Bounds on the lowest ²Σu⁺ and ²Σg⁺ levels of three electrons on two charges 3/2 at R = 3 bohr

Three electrons move in the continuum around fixed point charges: X(1) and X(2) are a distance R apart, where R = 3. In atomic units Ĥ = h₁ + h₂ + h₃ + 1/r₁₂ + 1/r₁₃ + 1/r₂₃, with h = −∇²/2 − (3/2)/r_X(1) − (3/2)/r_X(2). Energies omit the Coulomb energy among the centres, (9/4)/3 = 0.75. The point group is D∞h, of whose rotations about the z axis only multiples of 45° are used to sort the states. In each of the sectors ²Σu⁺ (transforming like z) and ²Σg⁺ (totally symmetric), the levels are E₀ ≤ E₁ ≤ …, with each multiplet counted once. Enclose E₀.

Bounds are rounded outwards (lower ones and ρ down, upper ones up). Percentage gaps come from the printed numbers.

The states of h below −0.223 are counted by the eigenvalues above 1 of its Birman–Schwinger kernel. Expanding that in 1300 Sturmians, with a bound on the rest, shows that eigenvalue number 30 is at most 0.978, so there are only 29: 5×σg + 4×σu + 4×πu + 2×πg + 2×δg + δu + φu. Gaussian orbitals |i⟩ approximate those, and 2×σg + πg + σu + πu more allow for correlation. Bounds on their residuals prove h ≥ Σ eᵢ|i⟩⟨i| − 0.223(1 − P), where P projects on all 36. These are the main ones used below, with their radius about the centre of charge and their e:

orbital | √⟨r²⟩ | e
1σg | 1.72 | −1.7015
1σu | 1.89 | −1.5460
1πu | 2.77 | −0.7547
2σg | 2.65 | −0.6696
3σg | 3.9 | −0.6217
2σu | 4.4 | −0.5414
1δg | 4.5 | −0.4270
1δu | 6.4 | −0.2797
1φu | 6.9 | −0.2636

Without repulsion a configuration has its bare energy, the sum of its e. Bazley's projection restores part of the repulsion: by Cauchy–Schwarz, 1/r₁₂ is at least the operator that is (Q r₁₂ Q)⁻¹ on a set Q of orbital pairs and 0 elsewhere. One use of it is to split Ĥ into pairs, as half the sum of hᵢ + hⱼ + 2/rᵢⱼ. Each term is then above −2.587 (³Σu⁺) as a triplet and −2.605 (¹Σg⁺) as a singlet. That gives (3/4)(−2.587 − 2.605) ≥ −3.894 for doublets, which have on average 3/2 pairs of each kind. With the three projected repulsions kept together, a state with an electron outside P is only known to lie above the other two electrons' bound plus that electron's −0.223. That is a ceiling on the bounds, at −2.951 − 0.223 = −3.174 for doublets. With all pairs in Q, the sectors with the lowest bounds are:

sector | lowest configuration | bare | configurations | E₀ ≥
²Σu⁺ | (1σg)² 1σu | −1.7015 − 1.7015 − 1.5460 = −4.9490 | 840 | −3.519
²Σg⁺ | 1σg (1σu)² | −1.7015 − 1.5460 − 1.5460 = −4.7935 | 863 | −3.371
²Πu | (1σg)² 1πu | −1.7015 − 1.7015 − 0.7547 = −4.1577 | 1303 | ceiling
²Πg | 1σg 1σu 1πu | −1.7015 − 1.5460 − 0.7547 = −4.0022 | 1259 | ceiling
²Δg | (1σg)² 1δg | −1.7015 − 1.7015 − 0.4270 = −3.8300 | 983 | ceiling
²Δu | (1σg)² 1δu | −1.7015 − 1.7015 − 0.2797 = −3.6827 | 942 | ceiling
²Φu | (1σg)² 1φu | −1.7015 − 1.7015 − 0.2636 = −3.6666 | 681 | ceiling
²Φg | 1σg 1σu 1φu | −1.7015 − 1.5460 − 0.2636 = −3.5111 | 642 | ceiling
²Σg⁻ | 1σg (1πu)² | −1.7015 − 0.7547 − 0.7547 = −3.2109 | 576 | ceiling

The next bare energies in ²Σu⁺ are (1σg)² 2σu at −3.9444, 1σg 1σu 2σg at −3.9171 and 1σg 1σu 3σg at −3.8692. The next bare energies in ²Σg⁺ are (1σg)² 2σg at −4.0726, (1σg)² 3σg at −4.0247 and 1σg 1σu 2σu at −3.7889. With Q limited to pairs of the lowest orbitals (29 s in all), the ceiling and the first two levels' bounds are:

orbitals | ²Σu⁺ ceiling | E₀ ≥ | E₁ ≥ | ²Σg⁺ ceiling | E₀ ≥ | E₁ ≥
2 | −3.194 | −3.598 | −3.591 | −3.194 | −3.641 | −3.593
4 | −3.193 | −3.598 | −3.588 | −3.193 | −3.639 | −3.591
5 | −3.190 | −3.573 | −3.545 | −3.190 | −3.589 | −3.464
7 | −3.185 | −3.567 | −3.266 | −3.185 | −3.430 | −3.304
13 | −3.185 | −3.563 | −3.265 | −3.185 | −3.427 | −3.304
18 | −3.183 | −3.559 | −3.251 | −3.183 | −3.419 | −3.208
29 | −3.183 | −3.557 | ceiling | −3.183 | −3.417 | ceiling
31 | −3.177 | −3.542 | ceiling | −3.177 | −3.393 | ceiling
36 | −3.174 | −3.519 | ceiling | −3.174 | −3.371 | ceiling

For a normalized ψ of K symmetrized correlated Gaussians, λ = ⟨Ĥ⟩ is an upper bound and r = (Ĥ − λ)ψ is the residual. If λ < ρ ≤ E₁, then (Ĥ − E₀)(Ĥ − ρ) ≥ 0, which gives Temple's E₀ ≥ λ − ‖r‖²/(ρ − λ). Even with half its kinetic energy, h is certified to stay above −3. So with T the electrons' kinetic energy and any s > 0, Ĥ + c ≥ (T + s)/2 for c = 9 + s/2. Dividing the product by Ĥ + c discounts the residual's short wavelengths, and gives the weighted bound E₀ ≥ λ − μ(ρ + c)/(ρ − λ) for a certified μ ≥ 2⟨r|(T + s)⁻¹|r⟩. Both norms are rounded up far enough to cover the rounding of λ.

²Σu⁺ has ρ = −3.174, s = 2 and c = 10:

K | λ | ‖r‖² | μ | Temple's bound | weighted bound | seconds
4 | −3.410 | 2.73 | 0.101 | −15.0 | −6.332 | 0.2
8 | −3.447 | 2.06 | 0.0373 | −11.00 | −4.380 | 0.5
16 | −3.461 | 1.20 | 0.0113 | −7.65 | −3.730 | 1.1
32 | −3.4658 | 0.651 | 0.00357 | −5.70 | −3.5494 | 3.7
64 | −3.4672 | 0.322 | 0.000730 | −4.57 | −3.4842 | 15
128 | −3.46748 | 0.182 | 0.000147 | −4.088 | −3.47090 | 58
256 | −3.467531 | 0.0810 | 2.41×10⁻⁵ | −3.744 | −3.468092 | 240

In the last row ρ − λ = 0.293531, so the weighted bound subtracts 2.41×10⁻⁵·6.826/0.293531 ≤ 0.000561.

²Σg⁺ has ρ = −3.174, s = 2 and c = 10:

K | λ | ‖r‖² | μ | Temple's bound | weighted bound | seconds
4 | −3.237 | 3.14 | 0.125 | −53.1 | −16.781 | 0.4
8 | −3.286 | 2.38 | 0.0454 | −24.6 | −6.053 | 0.7
16 | −3.304 | 1.61 | 0.0170 | −15.7 | −4.197 | 1.9
32 | −3.311 | 0.876 | 0.00495 | −9.71 | −3.558 | 5.2
64 | −3.3133 | 0.420 | 0.00115 | −6.33 | −3.3697 | 18
128 | −3.3137 | 0.241 | 0.000253 | −5.04 | −3.3261 | 61
256 | −3.31384 | 0.0978 | 4.70×10⁻⁵ | −4.014 | −3.31614 | 240

In the last row ρ − λ = 0.13984, so the weighted bound subtracts 4.70×10⁻⁵·6.826/0.13984 ≤ 0.00230.

Here are the lower bounds together. In brackets is each one's gap to the best upper bound, relative to the ionization energy (the ion's ground energy, from a separate trial function, less this level's upper bound: −2.946 + 3.467 = 0.521 for ²Σu⁺, −2.946 + 3.313 = 0.367 for ²Σg⁺).

method | ²Σu⁺ | ²Σg⁺
bare | −4.9490 (284%) | −4.7935 (403%)
pairs | −3.894 (82%) | −3.894 (158%)
Bazley, 36 orbitals | −3.519 (9.9%) | −3.371 (16%)
Temple | −3.744 (53%) | −4.014 (191%)
weighted | −3.468092 (0.11%) | −3.31614 (0.63%)
E₀ ∈ | [−3.468092, −3.467531] | [−3.31614, −3.31384]

²Σg⁺ − ²Σu⁺ is in [0.151391, 0.154252], and the first row whose bound on ²Σg⁺ proves that order is "Bazley, 36 orbitals". The lowest doublet is ²Σu⁺, as the same methods give ²Σg⁺ ≥ −3.31614 and at least −3.174 in every other sector. The last trial functions have these means, which are not bounds (Σ runs over the electrons or their pairs, and equivalent centres are averaged):

state | kinetic energy | r₁₂ | Σ1/rᵢⱼ | Σ1/r_X(1)
²Σu⁺ | 2.601 | 2.92 | 1.318 | 2.462
²Σg⁺ | 2.839 | 3.04 | 1.285 | 2.479